Testing the largest local energy for a cosh-type well in two-dimensional hyperbolic space

(a) A particle in two-dimensional hyperbolic space of curvature −1 has H = −∇² + V with V = cosh⁴r − 4 sech²r (ħ²/2m = 1), where r is the distance from a fixed point. E₀ is its lowest energy. The ground state has no node, so work among radial states. Here ∇²ψ = ψ″ + ψ′ coth r, with weight sinh r. Put y = sech²r ∈ (0, 1], so that y′ = −2y tanh r, tanh²r = 1 − y and V = 1/y² − 4y. Let φ > 0 have −φ′/φ = W, where W = (4/y − 2) tanh r. Prove or refute the claim E₀ ≤ sup Hφ/φ.
(b) As in (a), with V = 4 cosh⁴r − 4 sech²r (which becomes 4/y² − 4y) and W = (4/y + 1/2) tanh r.
(c) As in (a), with V = 9 cosh⁴r − 4 sech²r (which becomes 9/y² − 4y) and W = (4/y + 4) tanh r.

Bounds are rounded outwards (lower ones down, upper ones up). Gaps and percentages come from the rounded numbers as printed.

(a) The local energy is U = Hφ/φ = V + div W − W², where div W = W′ + W coth r. Here
  div W = 12/y − 6 − 2y and W² = 16/y² − 32/y + 20 − 4y
  U = −15/y² + 44/y − 26 − 2y
  y²(5 − U) = 15 − 44y + 31y² + 2y³ = (y − 2/3)²(101/3 + 2y) + 1/27 ≥ 0
so sup U ≤ 5. As W → ∞ as r → ∞, φ is normalizable and its energy is an average of U, and the claim is true.

The other half of Barta's inequality, E₀ ≥ inf U, holds for any other W too, and needs no decay. With W = (a/y + b) tanh r, U = (1 − a²)/y² + (a² − 2ab + 3a)/y + 2ab − b² − a + b + (b² + b − 4)y, and inf U is largest near a = 1.00 and b = 1.77. For W = (1/y + 44/25) tanh r,
  div W = 3/y + 19/25 + 44y/25 and W² = 1/y² + 63/(25y) − 264/625 − 1936y/625
  U = 12/(25y) + 739/625 + 536y/625
  y(U − 1539/625) = 12/25 − 32y/25 + 536y²/625 = (64/75)(y − 3/4)² + 8y²/1875 ≥ 0
so E₀ ≥ 1539/625 > 2.46.

Upper bound. The state ψ = (sech r)^a has ⟨yⁿ⁺¹⟩/⟨yⁿ⟩ = (2a + 2n − 1)/(2a + 2n + 1), and kinetic energy 2a²/(2a + 1). So ⟨H⟩ = 2a²/(2a + 1) + (2a − 1)/(2a − 5) − 4(2a − 1)/(2a + 1), which has a minimum near a = 4.08, and a = 4 gives E₀ ≤ 32/9 + 7/3 − 28/9 = 25/9 < 2.78.

So 2.46 ≤ E₀ ≤ 2.78, a gap of 5.8% of the zero-point energy (5.52). Numerically (uncertified) E₀ ≈ 2.518. On the same scale the lower bound misses it by 1.1%, and the upper bounds 5.00 and 2.78 by 45% and 4.7%.

(b) Here
  div W = 12/y − 7/2 + y/2 and W² = 16/y² − 12/y − 15/4 − y/4
  U = −12/y² + 24/y + 1/4 − 13y/4
  y²(46/5 − U) = 12 − 24y + 179y²/20 + 13y³/4 = (y − 9/10)²(74/5 + 13y/4) + 3/250 + 3y/400 ≥ 0
so sup U ≤ 46/5 = 9.2. As W → ∞ as r → ∞, φ is normalizable and its energy is an average of U, and the claim is true.

With W = (a/y + b) tanh r, U = (4 − a²)/y² + (a² − 2ab + 3a)/y + 2ab − b² − a + b + (b² + b − 4)y, and inf U is largest near a = 2.00 and b = 2.10. For W = (2/y + 17/8) tanh r,
  div W = 6/y + 1/8 + 17y/8 and W² = 4/y² + 9/(2y) − 255/64 − 289y/64
  U = 3/(2y) + 263/64 + 169y/64
  y(U − 202/25) = 3/2 − 6353y/1600 + 169y²/64 = (169/64)(y − 3/4)² + (15/1024 − 31y/3200) ≥ 0
so E₀ ≥ 202/25 = 8.08.

Upper bound. The state ψ = (sech r)^a has ⟨yⁿ⁺¹⟩/⟨yⁿ⟩ = (2a + 2n − 1)/(2a + 2n + 1), and kinetic energy 2a²/(2a + 1). So ⟨H⟩ = 2a²/(2a + 1) + 4(2a − 1)/(2a − 5) − 4(2a − 1)/(2a + 1), which has a minimum near a = 5.51, and a = 6 gives E₀ ≤ 72/13 + 44/7 − 44/13 = 768/91 < 8.44.

So 8.08 ≤ E₀ ≤ 8.44, a gap of 4.4% of the zero-point energy. Numerically (uncertified) E₀ ≈ 8.174. On the same scale the lower bound misses it by 1.1%, and the upper bounds 9.20 and 8.44 by 13% and 3.3%.

(c) Here
  div W = 12/y + 4y and W² = 16/y² + 16/y − 16 − 16y
  U = −7/y² − 4/y + 16 + 16y
  y²(21 − U) = 7 + 4y + 5y² − 16y³ = (1 − y)(7 + 11y + 16y²) ≥ 0
so sup U ≤ 21. As W → ∞ as r → ∞, φ is normalizable and its energy is an average of U, and the claim is true.

With W = (a/y + b) tanh r, U = (9 − a²)/y² + (a² − 2ab + 3a)/y + 2ab − b² − a + b + (b² + b − 4)y, and inf U is largest near a = 3.00 and b = 2.46. For W = (3/y + 5/2) tanh r,
  div W = 9/y − 1/2 + 5y/2 and W² = 9/y² + 6/y − 35/4 − 25y/4
  U = 3/y + 33/4 + 19y/4
  y(U − 1579/100) = 3 − 377y/50 + 19y²/4 = (19/4)(y − 377/475)² + 371/47500 ≥ 0
so E₀ ≥ 1579/100 = 15.79.

Upper bound. The state ψ = (sech r)^a has ⟨yⁿ⁺¹⟩/⟨yⁿ⟩ = (2a + 2n − 1)/(2a + 2n + 1), and kinetic energy 2a²/(2a + 1). So ⟨H⟩ = 2a²/(2a + 1) + 9(2a − 1)/(2a − 5) − 4(2a − 1)/(2a + 1), which has a minimum near a = 6.92, and a = 7 gives E₀ ≤ 98/15 + 13 − 52/15 = 241/15 < 16.067.

So 15.790 ≤ E₀ ≤ 16.067, a gap of 2.5% of the zero-point energy (10.9). Numerically (uncertified) E₀ ≈ 15.9013. On the same scale the lower bound misses it by 1.0%, and the upper bounds 21.000 and 16.067 by 47% and 1.5%.